Zero-point energy of ⁹Be¹⁴N⁺ from local energies

The ³Σ⁻ state of ⁹Be¹⁴N⁺, not rotating and with electron spin ignored, is modelled in cm⁻¹ on the whole line by

H = −14.88 d²/dx² + V, V = 15100y² + 1400y³ + 300y⁴, y = 1 − e⁻ˣ < 1.

Here x = 2.2(r − 1.587) for a bond length r in Å, and the reduced mass 5.4832 u gives the kinetic coefficient K = 14.88. V was fitted to B3LYP/def2-TZVPP energies from 1.34 to 2.09 Å (rms error 10 cm⁻¹ about its unrounded minimum) and made to keep a single well outside that range; the rounded numbers define H.

Enclose the lowest eigenvalue E₀, and test the spectroscopic formulas for ⁹Be¹⁴N⁺ against it. All claims are about this model, not about experiment.

Bounds, including any figure marked "at least", are rounded outwards (lower ones down, upper ones up). Slacks and percentages come from the printed numbers.

Expanding, V = 15100(x² − 0.9073x³ + 0.4641x⁴ + …). Perturbation theory then gives levels Y₀₀ + ωₑ(v + ½) − ωₑxₑ(v + ½)², with ωₑ = 2√(14.88·15100) = 948.025316, ωₑxₑ = 12.606984 and Dunham's constant Y₀₀ = −0.089570.

A Morse curve D(y − η)² has levels (2v + 1)√(KD)(1 − η) − K(v + ½)². With D = 13496 and η = −0.0026, V minus that curve is about −0.09123 − 70.18y + 1604y² + 1400y³ + 300y⁴, which is at least −0.85 (lowest at y = 0.021). So

E₀ ≥ √(14.88·13496)·1.0026 − 14.88/4 − 0.85 ≥ 444.7.

For A = d/dx + W(y), H = K A†A + U with U = V − KW² + K(1 − y)dW/dy, so E₀ ≥ min U. A linear W repeats the Morse comparison. A term wy² in W would cancel the 1400y³ at w ≈ 1.48, and keeps U bounded below for |w| < √(300/14.88) = 4.49. Take

W = −0.45363 + 31.84y + 1.475y²,
U ≈ 470.717 − 0.04228y − 9.113y² + 2.351y³ + 267.6y⁴.

U has minima 470.640 at y = −0.133 and 470.639 at y = 0.128, so E₀ ≥ 470.63. That removes 99% of the Morse bound's slack. It is still 0.14 under the best upper bound below, 470.770908. In an uncertified grid solution the discarded K⟨A†A⟩ accounts for 0.00010 cm⁻¹, and the rest is the mean of U above the bound.

From above, take φ = exp(−31.47x − 31.9e⁻ˣ). Integrating by parts, 63.8⟨yⁿ⁺¹⟩ = (0.86 − n)⟨yⁿ⟩ + n⟨yⁿ⁻¹⟩, so ⟨y⟩ = 0.01348, ⟨y²⟩ = 0.01564440, ⟨y³⟩ = 0.0001430 and ⟨y⁴⟩ = 0.0007308. The kinetic energy is 14.88·31.47/2, and

E₀ ≤ ⟨H⟩ ≈ 234.1368 + 236.2305 + 0.2002 + 0.2192, at most 470.787.

The local energy Hφ/φ ≈ 471.92 − 66.45y − 42.04y² + 1400y³ + 300y⁴ has variance σ² = 46.884. Also V ≥ 13550(y + 0.008)² − 9, which puts E₁ above 1315. Temple's inequality, E₀ ≥ ⟨H⟩ − σ²/(E₁ − ⟨H⟩), then lowers ⟨H⟩ by 46.884/(1315 − 470.787) ≈ 0.0555, to E₀ ≥ 470.731.

Now multiply φ by a polynomial F(y). Any positive ψ gives Barta's bound E₀ ≥ min Hψ/ψ, which is the factorization with W = −ψ′/ψ; a linear program chooses F for it. Temple's bound uses the F of lowest energy (Ritz's). Each slack is the distance below 470.770908, relative to the anharmonic shift |E₀ − ωₑ/2| = 3.24.

degree ≤ | Barta | slack | Temple | slack | Ritz (upper) | time
0 | −14818.5 | 472000% | 470.731 | 1.2% | 470.787 | 300 ms
2 | −2780.7 | 100000% | 470.739 | 0.98% | 470.785 | 400 ms
4 | 468.9 | 58% | 470.77063 | 0.0086% | 470.770964 | 500 ms
6 | 470.729 | 1.3% | 470.770907 | 3.1×10⁻⁵% | 470.770908 | 700 ms
8 | 470.7670 | 0.12% | 470.770907 | 3.1×10⁻⁵% | 470.770908 | 1.3 s

Barta's certificate for degree ≤ 6 is F = 1 + 0.024007y + 0.04152y² − 0.4624y³ − 0.4258y⁴ − 0.28y⁵ + 0.103y⁶. Its local energy dips to 7473 at y = −2.899, 470.7304 at y = −0.281, 470.7295 at y = −0.040 and 470.7299 at y = 0.164, while φ has an rms width of 0.12 in y. Sturm's theorem shows that neither F nor (H − 470.729)(Fφ)/φ has a root with y ≤ 1.

Barta's bound passes Temple's for φ alone at degree 8. For ⁹Be¹⁴N⁺ the best enclosure is 470.770907 ≤ E₀ ≤ 470.770908 cm⁻¹. Hence ωₑ/2 = 474.01 is too high by at least 3.2, ωₑ/2 − ωₑxₑ/4 = 470.8609 is too high by at least 0.089 and ωₑ/2 − ωₑxₑ/4 + Y₀₀ = 470.771342 is too high by at least 0.00043.

Gaps and ratios use the printed bounds unless stated. Intermediate decimals and uncertified values are each rounded from full precision. The final lower bound is the table's at degree 6, and the worked certificates are lower rungs.